H⁻ in a trap, lowest ¹Pᵉ state: a moment bootstrap for the energy, and which identities to add

Electrons 1 and 2 move around a fixed nucleus of charge 1. Their distances from it are a and b, and from each other u, and ∇ acts on the coordinates of both. A harmonic trap of frequency 0.2 pulls both towards the nucleus. E is the lowest level with orbital angular momentum 1 and even parity whose spatial wave function is symmetric in 1 and 2. In atomic units
  H = −∇²/2 + V, with V = −1/a − 1/b + 1/u + a²/50 + b²/50.
A large variational calculation gives E ≈ 0.905320 (computed). The task is to prove a lower bound without a basis set.

Use Hylleraas's coordinates s = a + b, t = a − b and u. Let p = ab, and let c = (a² + b² − u²)/(2ab) be the cosine of the angle at the nucleus. So V = 1/u − s/p + s²/100 + t²/100, and the configurations are |t| ≤ u ≤ s. The Cartesian coordinates x₁, y₁, x₂, y₂ are measured from the nucleus. The lowest state with angular momentum 0 about the z axis is unique and has no nodes beyond those that its symmetry forces, so it is χ times a function of s, t and u that is even in t, where χ = (x₁y₂ − y₁x₂)st. As ∇²χ = 0, ∇²(χf) = χΔf, where Δf = ∇²f + 2∇χ·∇f/χ. Then
  |∇s|² = 2, |∇t|² = 2, |∇u|² = 2, ∇s·∇t = 0, ∇s·∇u = s(1 − c)/u, ∇t·∇u = t(1 + c)/u, Δs = 4/s + 4s/p, Δt = 4/t − 4t/p, Δu = 12/u.

Let ψ be the lowest state, ⟨X⟩ the mean of X with weight |ψ|², and g = ∇ ln(ψ/χ). For any function f, ⟨f(H − E)⟩ = 0, which after integrating by parts reads
  ⟨f|g|²/2 + f(V − E) − Δf/4⟩ = 0.
For any vector field Y, integrating by parts gives
  ⟨Y·g + div Y/2⟩ = 0,
where div includes the weight |χ|², so that div(h∇v) = ∇h·∇v + hΔv. Here Y and ∇f must stay bounded near the charges, have no jumps, and grow at most like a power, so that no boundary term is left. The bootstrap keeps a few of these identities, forgets that they come from a wave function, and allows any probability distribution of the configuration and of g that satisfies them. The bound is the lowest energy of any allowed distribution. An identity that this distribution already satisfies can't improve it alone. One that it violates may not either, if other distributions tie with it. To prove a bound, add the identities with multipliers, so that f and Y become sums, and κ multiplies the virial theorem, ⟨|g|²/2 − V′/2⟩ = 0, where V′ is the derivative of V with respect to a dilation, which multiplies each term by its degree in length. Completing the square in g gives
  ⟨f(V − E) − κV′/2 − Δf/4 + div Y/2 − |Y|²/(2(f + κ))⟩ ≤ 0, provided that f ≥ 0 and f + κ ≥ 0.
So if the function in these brackets is nowhere negative with E₀ in place of E, then (E − E₀)⟨f⟩ ≥ 0, and E ≥ E₀. “Proved” means that this was verified rigorously for all configurations by Bernstein subdivision. Proved bounds are rounded down, and the gaps and their percentages come from the bounds and E as printed. Limits are for ε → 0⁺, and a vanishing probability can still add to a mean that is large there. The distributions are rounded, so they meet even the kept identities only to within about 3% of their terms.

Each round scans a list of 25 simple identities for single additions, taking each f with its matching Y. It also looks for groups, by adding all the identities up to some degree and, if they gain, dropping the least useful in turn. It sets aside additions that gain too little, are numerically doubtful, or would bring more than 8 new identities or 20 in all. Of the rest it keeps the one with the largest estimate of ln(old gap/new gap)/(n + 1), even if another has a better bound. Here n is the number of identities added, and the gap is to the computed E. Any other additions shown are picked afterwards, and only if their bounds are worse and don't nearly tie. The tests on the distributions also come afterwards, and play no part in the choice.

Start with (1) and (2):
  (1) f = 1: ⟨|g|²⟩/2 + ⟨1/u⟩ − ⟨s/p⟩ + ⟨s²⟩/100 + ⟨t²⟩/100 − E = 0.
  (2) Y = ∇s: ⟨∇s·g⟩ + 2⟨1/s⟩ + 2⟨s/p⟩ = 0.
With f = 1 and Y = 0.8∇s, E ≥ 0.55 is proved, which leaves a gap of 0.36 to the computed E.
The allowed distribution with the lowest energy is about this one (computed), which no wave function has:
  probability 1 at s = 6.3, t = 0, u = 6.3 (in line on opposite sides of the nucleus), with g = −0.8∇s

Round 1. Some of the candidate identities, tested on this distribution with E = 0.55:
  (3) f = u: ⟨u|g|²⟩/2 − 3⟨1/u⟩ + 1 − ⟨su/p⟩ + ⟨s²u⟩/100 + ⟨t²u⟩/100 − E⟨u⟩ = 0.
    Here the left side is 4.03 − 0.48 + 1.00 − 4.00 + 2.50 + 0 − 3.47 ≈ −0.42.
  (4) Y = u∇s: ⟨u∇s·g⟩ + ⟨s(1 − c)/u⟩/2 + 2⟨u/s⟩ + 2⟨su/p⟩ = 0.
    Here the left side is −10.1 + 1.0 + 2.0 + 8.0 ≈ 0.9.
  (5) Y = ∇u: ⟨∇u·g⟩ + 6⟨1/u⟩ = 0.
    Here the left side is −1.60 + 0.95 ≈ −0.65.
  (6) Y = t∇t: ⟨t∇t·g⟩ + 3 − 2⟨t²/p⟩ = 0.
    Here the left side is 0 + 3.00 + 0 ≈ 3.00.
  (7) Y = s∇u: ⟨s∇u·g⟩ + ⟨s(13 − c)/u⟩/2 = 0.
    Here the left side is −10.1 + 7.0 ≈ −3.1.
  (8) Y = s∇s: ⟨s∇s·g⟩ + 3 + 2⟨s²/p⟩ = 0.
    Here the left side is −10.1 + 3.0 + 8.0 ≈ 0.9.
Adding identities to those kept so far would give (computed):
  (3) and (4): E ≥ 0.60
  (7): no gain (meaning under about 1% of what is left to gain)
  (5), (6) and (8): E ≥ 0.83
Keep (5), (6) and (8). Leaving one of them out would give, for example (computed):
  (5) and (6) alone: E ≥ 0.59
  (5) and (8) alone: E ≥ 0.65
With f = 1 and Y = (0.5 + 0.064s)∇s + 0.064t∇t − 0.08∇u, E ≥ 0.833 is proved, which leaves a gap of 0.072.
The allowed distribution with the lowest energy is about this one (computed), which no wave function has:
  probability 1 at s = 7.5, t = 0, u = 5.1 (86° apart as seen from the nucleus), with g = −0.98∇s + 0.08∇u
  probability 0.081ε at s = 8 + ε, t = 8, u = 8 (electron 2 at the nucleus, in line on the same side of the nucleus), with g = −1.01∇s − 0.512∇t + 0.08∇u
  probability 0.052ε at s = 2 + ε, t = 2, u = 2 (electron 2 at the nucleus, in line on the same side of the nucleus), with g = −0.628∇s − 0.13∇t + 0.08∇u

Round 2. Some of the candidate identities, tested on this distribution with E = 0.833:
  (9) f = t²: ⟨t²|g|²⟩/2 − 3 + ⟨t²/u⟩ + 2⟨t²/p⟩ − ⟨st²/p⟩ + ⟨s²t²⟩/100 + ⟨t⁴⟩/100 − E⟨t²⟩ = 0.
    Here the left side is 0 − 3.0 + 0 + 3.0 − 10.8 + 0 + 0 + 0 ≈ −10.8.
  (10) Y = t²∇s: ⟨t²∇s·g⟩ + 2⟨t²/s⟩ + 2⟨st²/p⟩ = 0.
    Here the left side is 0 + 0 + 21.6 ≈ 21.6.
  (4) as above.
    Here the left side is −9.44 + 0.68 + 1.36 + 8.45 ≈ 1.05.
  (11) The virial theorem, from ⟨[H, G]⟩ = 0 for the generator G of dilations: ⟨|g|²⟩/2 + ⟨1/u⟩/2 − ⟨s/p⟩/2 − ⟨s²⟩/100 − ⟨t²⟩/100 = 0.
    Here the left side is 0.860 + 0.098 − 0.400 − 0.563 + 0 ≈ −0.005.
  (3) as above.
    Here the left side is 4.39 − 0.59 + 1.00 − 4.22 + 2.87 + 0 − 4.25 ≈ −0.80.
Adding identities to those kept so far would give (computed):
  (9) and (10): E ≥ 0.870
  (4): E ≥ 0.850
  (11): no gain
  (3) and (4): E ≥ 0.850
Keep (9) and (10). Leaving one of them out would give, for example (computed):
  (9) alone: no gain
With f = 1 + 0.001t² and Y = (0.52 + 0.057s + 0.005t²)∇s + 0.076t∇t − 0.067∇u, E ≥ 0.869 is proved, which leaves a gap of 0.036.
The allowed distribution with the lowest energy is about this one (computed), which no wave function has:
  probability 0.78 at s = 7.04, t = 2.05, u = 5.59 (101° apart as seen from the nucleus), with g = −0.938∇s − 0.16∇t + 0.067∇u
  probability 0.22 at s = 7.35, t = 4.34, u = 4.34 (in line on the same side of the nucleus), with g = −1.01∇s − 0.324∇t + 0.066∇u
  probability 0.052ε at s = 2.3 + ε, t = 2.3, u = 2.3 (electron 2 at the nucleus, in line on the same side of the nucleus), with g = −0.674∇s − 0.17∇t + 0.067∇u

Round 3. Some of the candidate identities, tested on this distribution with E = 0.869:
  (11) as above.
    Here the left side is 0.873 + 0.095 − 0.386 − 0.505 − 0.074 ≈ 0.003.
  (12) f = s: ⟨s|g|²⟩/2 − ⟨1/s⟩ + ⟨s/u⟩ − ⟨s/p⟩ − ⟨s²/p⟩ + ⟨s³⟩/100 + ⟨st²⟩/100 − E⟨s⟩ = 0.
    Here the left side is 6.22 − 0.14 + 1.35 − 0.77 − 5.00 + 3.60 + 0.54 − 6.18 ≈ −0.38.
  (13) f = s²: ⟨s²|g|²⟩/2 − 3 + ⟨s²/u⟩ − 2⟨s²/p⟩ − ⟨s³/p⟩ + ⟨s⁴⟩/100 + ⟨s²t²⟩/100 − E⟨s²⟩ = 0.
    Here the left side is 44.3 − 3.0 + 9.7 − 10.0 − 34.5 + 25.6 + 3.9 − 43.9 ≈ −7.9.
  (14) Y = s²∇s: ⟨s²∇s·g⟩ + 4⟨s⟩ + 2⟨s³/p⟩ = 0.
    Here the left side is −92.6 + 28.4 + 69.0 ≈ 4.8.
  (15) Y = u∇u: ⟨u∇u·g⟩ + 7 = 0.
    Here the left side is −6.26 + 7.00 ≈ 0.74.
  (4) as above.
    Here the left side is −9.67 + 0.59 + 1.50 + 7.49 ≈ −0.09.
Adding identities to those kept so far would give (computed):
  (11): no gain
  (12): no gain
  (13) and (14): E ≥ 0.886
  (15): E ≥ 0.872
  (4): no gain
Keep (13) and (14). Leaving one of them out would give, for example (computed):
  (13) alone: no gain
With f = 1 + 0.0044s² + 0.0007t² and Y = (0.715 − 0.033s + 0.013s² + 0.008t²)∇s + 0.089t∇t − 0.08∇u, E ≥ 0.8855 is proved, which leaves a gap of 0.020.
The allowed distribution with the lowest energy is about this one (computed), which no wave function has:
  probability 0.825 at s = 6.73, t = 2.43, u = 5.25 (96° apart as seen from the nucleus), with g = −0.938∇s − 0.18∇t + 0.066∇u
  probability 0.092 at s = 5.5, t = 3.6, u = 3.6 (in line on the same side of the nucleus), with g = −0.902∇s − 0.281∇t + 0.07∇u
  probability 0.083 at s = 10.6, t = 4.1, u = 6.2 (57° apart as seen from the nucleus), with g = −1.3∇s − 0.24∇t + 0.053∇u
  probability 0.029ε at s = 3.4 + ε, t = 3.4, u = 3.4 (electron 2 at the nucleus, in line on the same side of the nucleus), with g = −0.798∇s − 0.286∇t + 0.076∇u

Round 4. Some of the candidate identities, tested on this distribution with E = 0.8855:
  (11) as above.
    Here the left side is 0.899 + 0.098 − 0.388 − 0.495 − 0.075 ≈ 0.039.
  (3) as above.
    Here the left side is 4.72 − 0.59 + 1.00 − 3.81 + 2.64 + 0.39 − 4.58 ≈ −0.23.
  (4) as above.
    Here the left side is −9.64 + 0.61 + 1.50 + 7.61 ≈ 0.08.
  (16) Y = st∇t: ⟨st∇t·g⟩ + 3⟨s⟩ − 2⟨st²/p⟩ = 0.
    Here the left side is −6.8 + 20.8 − 12.3 ≈ 1.7.
Adding identities to those kept so far would give (computed):
  (11): E ≥ 0.8867
  (3) and (4): E ≥ 0.8872
  (16): E ≥ 0.8943
Keep (16). With f = 1 + 0.0029s² + 0.0053t² and Y = (0.507 + 0.027s + 0.008s² + 0.006t²)∇s + (0.0365t + 0.008st)∇t − 0.078∇u, E ≥ 0.8939 is proved, which leaves a gap of 0.011.
The allowed distribution with the lowest energy is about this one (computed), which no wave function has:
  probability 0.33 at s = 7.49, t = 3.09, u = 5.44 (82° apart as seen from the nucleus), with g = −∇s − 0.25∇t + 0.064∇u
  probability 0.29 at s = 5.3, t = 0.3, u = 5.2 (158° apart as seen from the nucleus), with g = −0.809∇s − 0.022∇t + 0.072∇u
  probability 0.2 at s = 9.1, t = 3, u = 6.2 (78° apart as seen from the nucleus), with g = −1.14∇s − 0.25∇t + 0.061∇u
  probability 0.18 at s = 5.9, t = 3.95, u = 3.95 (in line on the same side of the nucleus), with g = −0.877∇s − 0.279∇t + 0.066∇u
  probability 0.0049ε at s = 1.8 + ε, t = 1.8, u = 1.8 (electron 2 at the nucleus, in line on the same side of the nucleus), with g = −0.585∇s − 0.089∇t + 0.076∇u

Round 5. Some of the candidate identities, tested on this distribution with E = 0.8939:
  (17) Y = t²∇u: ⟨t²∇u·g⟩ + ⟨t²(7 + c)/u⟩ = 0.
    Here the left side is −7.5 + 11.9 ≈ 4.4.
  (12) as above.
    Here the left side is 6.45 − 0.15 + 1.31 − 0.76 − 4.97 + 3.70 + 0.57 − 6.16 ≈ −0.01.
  (11) as above.
    Here the left side is 0.884 + 0.097 − 0.381 − 0.495 − 0.078 ≈ 0.027.
  (15) as above.
    Here the left side is −6.35 + 7.00 ≈ 0.65.
  (4) as above.
    Here the left side is −9.67 + 0.60 + 1.56 + 7.60 ≈ 0.09.
Adding identities to those kept so far would give (computed):
  (17): E ≥ 0.8978
  (12): E ≥ 0.8947
  (11): E ≥ 0.8947
  (15): E ≥ 0.8956
  (4): no gain
Keep (17). With f = 1 + 0.0034s² + 0.005t² and Y = (0.5271 + 0.022s + 0.009s² + 0.005t²)∇s + (0.0329t + 0.009st)∇t + (0.002t² − 0.101)∇u, E ≥ 0.8976 is proved, which leaves a gap of 0.0077.
One more round was tried, but did not end in a better proved bound.

With 11 identities, the gap is 2.2% of the first one.